A static Holstein distortion of the infinite-U Hubbard model on a chain with hexagons and four sites per cell at n = 3/4

Spin-½ electrons move on an infinite one-dimensional lattice with sites A, B, C and D in each cell, and the operators c are projected so that no site is doubly occupied. Each cell's bonds, with the far end's cell offset in brackets, are of three types:
  α: A–D, B–C
  β: C–D, A–B(1)
  γ: B–C(1), D–A(1)
Each site has three bonds.

  H = −Σ_bonds t T_ij,

with T_ij = Σ_σ (c†_iσ c_jσ + h.c.) and n_i = n_i↑ + n_i↓. Here t = 1. There are n = 3/4 electrons per site, or 3 per cell, and e is the ground-state energy per site. A static distortion adds u n_i to H on A and C, and subtracts it on B and D, at an elastic cost Ku² per site, with |u| ≤ 4. For which K does the minimum of Φ = e(u) + Ku² provably lie at u ≠ 0, and where?

Bounds on e, Φ and |u| are rounded outwards (lower ones down, upper ones up), and the limits on K down. Gaps come from the printed numbers.

Lower bounds come from Anderson's argument. In a symmetry-averaged state equivalent terms have equal means, so one cell of H − μ Σ n_i has the same mean as any cluster operator h with the same total coefficient for each type of term. That mean is at least the lowest level of h over all particle numbers. All sites are equivalent. At u ≠ 0 only the symmetries that keep the distortion count, so some types split. The coefficients are optimized on the sites A0 B0 C0 D0 A1, and then on A0 B0 C0 D0 A1 B1 C1 D1 C2, there with T_ij and S_i·S_j allowed on further pairs (S_i the spin at i), in 8 s a point. Sites are named by position, so B1 is site B of cell 1. Upper bounds are from matrix-product states of bond dimension up to 56. The gap between the two is given relative to the energy 0.574 that the undistorted trial state gains over uncorrelated sites, filled at random. At u = 0 these have energy 0.

At u = 0, with sites numbered from 1 as listed, the coefficients on five sites, at μ = 1.92, round to
  h = −T_14 − T_23 − 2 T_34 − 2 T_45 − 0.32 n_1 − 0.42 n_2 − 1.94 n_3 − 3.8 n_4 − 1.2 n_5.
With 0, 1, 2, … electrons the lowest levels are about 0.00, −5.89, −7.95, −8.566, −8.567, −7.68. The proved minimum gives e ≥ [−8.5666 + 1.92 × 3]/4 ≥ −0.702.

At u = 2, the coefficients on five sites, at μ = 2.65, round to
  h = −1.63 T_14 − 0.37 T_23 − 2 T_34 − 2 T_45 − 0.29 n_1 − 0.56 n_3 − 0.45 n_5 − 0.43 n_2 − 8.87 n_4.
The levels are about 0.00, −9.99, −10.88, −11.313, −11.310, −10.60. The proved minimum gives e ≥ [−11.3128 + 2.65 × 3]/4 ≥ −0.841.

The table's other lower bounds, including all those on 9 sites, come from separate certificates that are not shown. Unless stated otherwise, what follows uses the better lower bound in each row.
u | lower bound, 5 sites | lower bound, 9 sites | upper bound | gap
0 | −0.702 | −0.648 | −0.574 | 13%
0.25 | −0.702 | −0.650 | – | –
0.5 | −0.706 | −0.658 | −0.588 | 12%
1 | −0.731 | −0.690 | −0.627 | 11%
1.5 | −0.777 | −0.743 | −0.687 | 9.8%
2 | −0.841 | −0.812 | −0.763 | 8.5%
2.5 | −0.918 | −0.894 | −0.851 | 7.5%
3 | −1.006 | −0.985 | −0.947 | 6.6%
4 | −1.202 | −1.186 | – | –

The lattice distorts if some trial state has Φ below the lower bound at u = 0:
  u = 0.5: −0.588 is too high
  u = 1: −0.627 is too high
  u = 1.5: (−0.648 + 0.687)/1.5² proves it for K < 0.017
  u = 2: (−0.648 + 0.763)/2² proves it for K < 0.028
  u = 2.5: (−0.648 + 0.851)/2.5² proves it for K < 0.032
  u = 3: (−0.648 + 0.947)/3² proves it for K < 0.033
So u ≠ 0 for every K < 0.033. The bound from five sites would reach K < 0.027. If the trial energy at u = 0 were exact, the limit would be 0.056.

A symmetry reverses u, and e is concave in u since H is linear in it. So between grid points e lies above the chords of the lower bounds. At K = 0.027 the best trial state has Φ ≤ −0.947 + 0.027 × 3² ≤ −0.704.
range of u | slope of the chord | Φ is at least | verdict
0 to 0.25 | −0.008 | −0.649 | excluded
0.25 to 0.5 | −0.032 | −0.652 | excluded
0.5 to 1 | −0.064 | −0.663 | excluded
1 to 1.5 | −0.106 | −0.683 | excluded
1.5 to 2 | −0.138 | −0.704 | possible
2 to 2.5 | −0.164 | −0.726 | possible
2.5 to 3 | −0.182 | −0.742 | possible
3 to 4 | −0.201 | −0.757 | possible
Solving for the crossings, and rounding outwards, leaves 2 ≤ |u| ≤ 4.

At K = 0.018, u = 3 gives Φ ≤ −0.785, which leaves 2.53 ≤ |u| ≤ 4. At K = 0.05, u = 1 gives Φ ≤ −0.577, which leaves |u| ≤ 2.57. At K = 0.2, u = 0 gives Φ ≤ −0.574, which leaves |u| ≤ 0.7.